Bounds on the magnetization curve of the spin-1 Heisenberg antiferromagnet on the line graph of the PtS net, J = (1/4, 1/2, 1/2, 1/2, 1)

Spins 1 sit on the infinite line graph of the PtS net (a site on each of its bonds, with two sites joined if those bonds meet). Its 3D cell has eight sites (A1 to A8), and A4(0,1,0) is A4 shifted by (0,1,0) cells. Each cell's 24 bonds form five symmetry classes:
class 1, J₁ = 1/4: A1–A2, A3–A4, A5–A8, A6–A7 (making dimers)
class 2, J₂ = 1/2: A1–A4(0,1,0), A2–A3(0,1,0), A5–A6, A7–A8 (making dimers)
class 3, J₃ = 1/2: A1–A3(0,1,0), A2–A4(0,1,0), A5–A7, A6–A8 (making dimers)
class 4, J₄ = 1/2: A1–A6(1,0,1), A1–A8(0,0,1), A2–A5, A2–A7(1,0,0), A3–A6(1,0,1), A3–A8(0,0,1), A4–A5, A4–A7(1,0,0) (making squares)
class 5, J₅ = 1: A1–A3, A2–A4, A5–A7(1,0,0), A6–A8(−1,0,0) (making dimers)
H = Σ J Sᵢ·Sⱼ − h Σ Sᶻᵢ counts each bond once, with ħ = 1. Bound the ground-state energy per site e at every h ≥ 0, and the field h* at which all spins become polarized.

Decimal bounds and ranges are rounded outwards (lower ends down, upper ends up). Gaps come from the rounded bounds.

Let c₁, c₂, c₃, c₄, c₅ be the mean of ⟨S·S⟩ over each class, and m that of ⟨Sᶻ⟩. Then e = (1/8)c₁ + (1/4)c₂ + (1/4)c₃ + (1/2)c₄ + (1/2)c₅ − hm. A piece with total spin T has Tᶻ ≤ T, so any rising line under its levels, plotted against T, is an operator inequality in Tᶻ. Averaged over the piece's symmetry copies, it holds for these means in any state. S₁, S₂, … are a piece's spins as listed, and a sum of spins shares its letter with its quantum number.

The bond A1–A2 has levels −2, −1, 1 at T = 0, 1, 2, so c₁ ≥ max[−2, 2m − 2, 4m − 3].
The bond A1–A4(0,1,0) likewise gives c₂ ≥ max[−2, 2m − 2, 4m − 3].
The bond A1–A3(0,1,0) likewise gives c₃ ≥ max[−2, 2m − 2, 4m − 3].
The bond A1–A6(1,0,1) likewise gives c₄ ≥ max[−2, 2m − 2, 4m − 3].
The bond A1–A3 likewise gives c₅ ≥ max[−2, 2m − 2, 4m − 3].
(a) On the tetrahedron {A1, A3, A8(0,0,1), A6(1,0,1)}, T = S₁+S₂+S₃+S₄ gives S₁·S₂ + S₁·S₃ + S₁·S₄ + S₂·S₃ + S₂·S₄ + S₃·S₄ = (1/2)T(T+1) − 4. Its lowest level for each T is −4, −3, −1, 2, 6 at T = 0, 1, 2, 3, 4, and Tᶻ averages to 4m. So
  4c₄ + 2c₅ ≥ max[−4, 4m − 4, 8m − 5, 12m − 7, 16m − 10].
(b) The tetrahedron {A1, A2, A3(0,1,0), A4(0,1,0)} has the levels of (a), and Tᶻ averages to 4m. So
  2c₁ + 2c₂ + 2c₃ ≥ max[−4, 4m − 4, 8m − 5, 12m − 7, 16m − 10].
(c) On the tailed triangle {A1, A3, A3(0,1,0), A4(0,1,0)}, K = S₃+S₄, L = S₂+K and T = S₁+L give 2S₁·L + S₃·S₄ = T(T+1) − L(L+1) + (1/2)K(K+1) − 4. Its lowest level for each T is −6, −7, −7, −1, 7 at T = 0, 1, 2, 3, 4, and Tᶻ averages to 4m. So
  c₁ + 2c₂ + 2c₃ + 2c₅ ≥ max[−7, 24m − 19, 32m − 25].

Minimizing e under these, with c₁ ≤ 1, c₂ ≤ 1, c₃ ≤ 1, c₄ ≤ 1, c₅ ≤ 1 and |m| ≤ 1, gives a broken line:
h | optimal c₁, c₂, c₃, c₄, c₅ | optimal m | e ≥
0 to 1/2 | −1, 1, −2, 0, −2 | 0 | −11/8
1/2 to 5/2 | 1, −1, −3/2, 0, −3/2 | 1/4 | −5/4 − (1/4)h
5/2 to 4 | 1, −1/2, −1, 1/4, −1 | 1/2 | −5/8 − (1/2)h
4 to 5 | 1, 0, 0, 1/2, 0 | 3/4 | 3/8 − (3/4)h
above 5 | 1, 1, 1, 1, 1 | 1 | 13/8 − h
As e is concave in h, and its slope is at least −1, only the corners need proof, each by a positive combination of the inequalities:
  h = 0: e = (1/4)(2c₄ + c₅) + (1/8)(c₁ + 2c₂ + 2c₃ + 2c₅) ≥ −1/2 − 7/8 = −11/8
  h = 1/2: e = (1/4)(2c₄ + c₅ − 2m) + (1/8)(c₁ + 2c₂ + 2c₃ + 2c₅) ≥ −1/2 − 7/8 = −11/8
  h = 5/2: e = (1/8)(−c₁) + (1/4)(c₅ − 2m) + (1/4)(2c₄ + c₅ − 4m) + (1/4)(c₁ + c₂ + c₃ − 4m) ≥ −1/8 − 1/2 − 5/8 − 5/8 = −15/8
  h = 4: e = (1/8)(−c₁) + (1/4)(c₅ − 4m) + (1/4)(2c₄ + c₅ − 6m) + (1/4)(c₁ + c₂ + c₃ − 6m) ≥ −1/8 − 3/4 − 7/8 − 7/8 = −21/8
  h = 5: e = (1/8)(c₂ − 4m) + (1/8)(c₃ − 4m) + (1/4)(c₅ − 4m) + (1/4)(2c₄ + c₅ − 8m) + (1/8)(c₁ + c₂ + c₃ − 8m) ≥ −3/8 − 3/8 − 3/4 − 5/4 − 5/8 = −27/8

Trial states give upper bounds. In the cone state the spins have azimuth 0° at A1, 0° at A2, 180° at A3, 180° at A4, 0° at A5, 180° at A6, 180° at A7, 0° at A8 in every cell, and one polar angle θ. So e ≤ −(7/8) sin²θ + (13/8) cos²θ − h cos θ, which is least at cos θ = (1/5)h, up to 1.
State 1 has each class-5 bond at its lowest level with T = Tᶻ = 0: c₁ = 0, c₂ = 0, c₃ = 0, c₄ = 0, c₅ = −2 and m = 0, so e ≤ −1.
State 2 has all spins up: c₁ = 1, c₂ = 1, c₃ = 1, c₄ = 1, c₅ = 1 and m = 1, so e ≤ 13/8 − h.

The pieces are added one at a time below. Gaps are relative to 1.000, the size of the trial energy at h = 0. The last column is what the inequalities allow once e is at most the trial energy, before that is rounded.
h | e ≥ from bonds | with (a) | with (b) | with (c) | e ≤ | gap | m over its saturated value
0 | −3.250 | −2.250 | −1.625 | −1.375 | −1.000 (state 1) | 38% | ≤ 0.35
1 | −3.250 | −2.250 | −1.625 | −1.500 | −1.000 (state 1) | 50% | ≤ 0.55
2 | −3.250 | −2.250 | −1.750 | −1.750 | −1.275 (cone) | 48% | ≤ 0.68
3 | −3.250 | −2.500 | −2.125 | −2.125 | −1.775 (cone) | 35% | 0.16 to 0.80
4 | −3.625 | −3.000 | −2.625 | −2.625 | −2.475 (cone) | 15% | 0.40 to 0.90

Above h = 5 the lower bound equals the polarized state's energy, so h* ≤ 5. The cone is lower than that state up to h = 5. So h* = 5 exactly.